Testing the harmonic approximation for a quadratic-plus-quartic potential on the line

(a) A particle on the line has H = −d²/dx² + V with V = 2x⁴ − x²/2 (ħ²/2m = 1). E₀ is its lowest energy among odd states. Let C be the estimate of E₀ from the harmonic approximation at the minimum of V. Prove or refute the claim E₀ ≥ C.
(b) As in (a), with V = 2x⁴ − 4x².
(c) As in (a), with V = 2x⁴ − 9x².

Bounds are rounded outwards (lower ones down, upper ones up), and in the proof C is rounded towards E₀. Gaps and percentages come from the rounded numbers as printed.

(a) Writing ψ = xf(|x|) makes f a radial function in 3 dimensions, with ∇²f = f″ + 2f′/x and weight x². Below, x stands for |x|.

V has its least value −1/32 at x = √2/4, where its second derivative in x is 2. So C = −1/32 + 1 = 31/32 < 0.9688.

For real W(x), integrating ‖f′ + Wf‖² by parts gives H = A†A + U, with A = d/dx + W and U = V + div W − W², where div W = W′ + 2W/x (it is enough to treat f that vanish near x = 0). As A†A ≥ 0, E₀ ≥ inf U, and a number lies under U if the difference can be written with no negative term. With W = ax, U = 2x⁴ − (a² + 1/2)x² + 3a, and inf U is largest near a = 1.73. For W = 2x,
  div W = 6 and W² = 4x²
  U = 2x⁴ − 9x²/2 + 6
  U − 111/32 = 2x⁴ − 9x²/2 + 81/32 = 2(x² − 9/8)² ≥ 0
so E₀ ≥ 111/32 > 3.4687. That exceeds C, so the claim is true here.

Upper bound. The mean energy of any trial state is at least E₀. The state f = e^(−ax²/2) has ⟨xⁿ⁺²⟩/⟨xⁿ⟩ = (n + 3)/(2a), and kinetic energy 3a/2. So ⟨H⟩ = 3a/2 + 15/(2a²) − 3/(4a), which has a minimum near a = 2.08, and a = 2 gives E₀ ≤ 3 + 15/8 − 3/8 = 9/2 = 4.5.

A more flexible state does better. Take f = (1 + x²)φ with φ = e^(−3x²/2), so that f′/φ = −3x³ − x. Averaging over the normalized φ², ⟨xⁿ⁺²⟩/⟨xⁿ⟩ = (n + 3)/6, so ⟨x²⟩ = 1/2, ⟨x⁴⟩ = 5/12, ⟨x⁶⟩ = 35/72 and ⟨x⁸⟩ = 35/48. Then
  norm = ⟨x⁴ + 2x² + 1⟩ = 5/12 + 1 + 1 = 29/12
  kinetic = ⟨9x⁶ + 6x⁴ + x²⟩ = 35/8 + 5/2 + 1/2 = 59/8
  potential = ⟨2x⁸ + 7x⁶/2 + x⁴ − x²/2⟩ = 35/24 + 245/144 + 5/12 − 1/4 = 479/144
and E₀ ≤ (59/8 + 479/144)/(29/12) = 1541/348 < 4.4282.

So 3.4687 ≤ E₀ ≤ 4.4282, a gap of 22% of the height above the bottom of the well (4.45). Numerically (uncertified) E₀ ≈ 4.42208. On the same scale the lower bound misses it by 21%, and the upper bounds 4.5000 and 4.4282 by 1.8% and 0.14%. C = 0.96875 lies below the numerical E₀ by 78% of that scale.

(b) V has its least value −2 at x = 1, where its second derivative in x is 16. So C = −2 + √8 = 2√2 − 2 < 0.829.

With W = bx² + a/x, U = (2 − b²)x⁴ − 4x² + (4b − 2ab)x + (a − a²)/x², and inf U is largest near a = 0.0168 and b = 1.13. For W = 7x²/6 + 1/(60x),
  div W = 14x/3 + 1/(60x²) and W² = 49x⁴/36 + 7x/180 + 1/(3600x²)
  U = 23x⁴/36 − 4x² + 833x/180 + 59/(3600x²)
  x²(U − 21/20) = 23x⁶/36 − 4x⁴ + 833x³/180 − 21x²/20 + 59/3600 = (x − 1/5)²[(x − 4/3)²(23x²/36 + 529x/270 + 149/900) + 799x/121500 + 323/10125] + 107x/12500 + 167/50000 ≥ 0
so E₀ ≥ 21/20 = 1.05. That exceeds C, so the claim is true here.

Upper bound. The state f = e^(−ax²/2) has ⟨xⁿ⁺²⟩/⟨xⁿ⟩ = (n + 3)/(2a), and kinetic energy 3a/2. So ⟨H⟩ = 3a/2 + 15/(2a²) − 6/a, which has a minimum near a = 1.56, and a = 3/2 gives E₀ ≤ 9/4 + 10/3 − 4 = 19/12 < 1.584.

A more flexible state does better. Take f = (1 + 3x²/2)φ with φ = e^(−5x²/4), so that f′/φ = x/2 − 15x³/4. Averaging over the normalized φ², ⟨xⁿ⁺²⟩/⟨xⁿ⟩ = (n + 3)/5, so ⟨x²⟩ = 3/5, ⟨x⁴⟩ = 3/5, ⟨x⁶⟩ = 21/25 and ⟨x⁸⟩ = 189/125. Then
  norm = ⟨9x⁴/4 + 3x² + 1⟩ = 27/20 + 9/5 + 1 = 83/20
  kinetic = ⟨225x⁶/16 − 15x⁴/4 + x²/4⟩ = 189/16 − 9/4 + 3/20 = 777/80
  potential = ⟨9x⁸/2 − 3x⁶ − 10x⁴ − 4x²⟩ = 1701/250 − 63/25 − 6 − 12/5 = −1029/250
and E₀ ≤ (777/80 − 1029/250)/(83/20) = 11193/8300 < 1.349.

So 1.050 ≤ E₀ ≤ 1.349, a gap of 9.0% of the height above the bottom of the well (3.32). Numerically (uncertified) E₀ ≈ 1.3229. On the same scale the lower bound misses it by 8.2%, and the upper bounds 1.584 and 1.349 by 7.9% and 0.79%. C ≈ 0.8284 lies below the numerical E₀ by 15% of that scale.

(c) V has its least value −81/8 at x = 3/2, where its second derivative in x is 36. So C = −81/8 + √18 = 3√2 − 81/8 > −5.89.

Take f = (1 + 3x⁴)φ with φ = e^(−5x²/4), so that f′/φ = −15x⁵/2 + 12x³ − 5x/2. Averaging over the normalized φ², ⟨xⁿ⁺²⟩/⟨xⁿ⟩ = (n + 3)/5, so ⟨x²⟩ = 3/5, ⟨x⁴⟩ = 3/5, ⟨x⁶⟩ = 21/25, ⟨x⁸⟩ = 189/125, ⟨x¹⁰⟩ = 2079/625 and ⟨x¹²⟩ = 27027/3125. Then
  norm = ⟨9x⁸ + 6x⁴ + 1⟩ = 1701/125 + 18/5 + 1 = 2276/125
  kinetic = ⟨225x¹⁰/4 − 180x⁸ + 363x⁶/2 − 60x⁴ + 25x²/4⟩ = 18711/100 − 6804/25 + 7623/50 − 36 + 15/4 = 879/25
  potential = ⟨18x¹² − 81x¹⁰ + 12x⁸ − 54x⁶ + 2x⁴ − 9x²⟩ = 486486/3125 − 168399/625 + 2268/125 − 1134/25 + 6/5 − 27/5 = −453684/3125
and E₀ ≤ (879/25 − 453684/3125)/(2276/125) < −6.04. That is less than C, so the claim is false.

A valid lower bound. With W = bx² + ax, U = (2 − b²)x⁴ − 2abx³ − (a² + 9)x² + 4bx + 3a, and inf U is largest near a = −1.45 and b = 1.41. For W = 4x²/3 − 4x/3,
  div W = 16x/3 − 4 and W² = 16x⁴/9 − 32x³/9 + 16x²/9
  U = 2x⁴/9 + 32x³/9 − 97x²/9 + 16x/3 − 4
  U + 57/8 = 2x⁴/9 + 32x³/9 − 97x²/9 + 16x/3 + 25/8 = (x − 3/2)²(2x²/9 + 38x/9 + 25/18) ≥ 0
so E₀ ≥ −57/8 > −7.13.

So −7.13 ≤ E₀ ≤ −6.04, a gap of 27% of the height above the bottom of the well (4.03). Numerically (uncertified) E₀ ≈ −6.100. On the same scale the lower bound misses it by 26%, and the upper by 1.5%. C ≈ −5.882 lies above the numerical E₀ by 5.4% of that scale.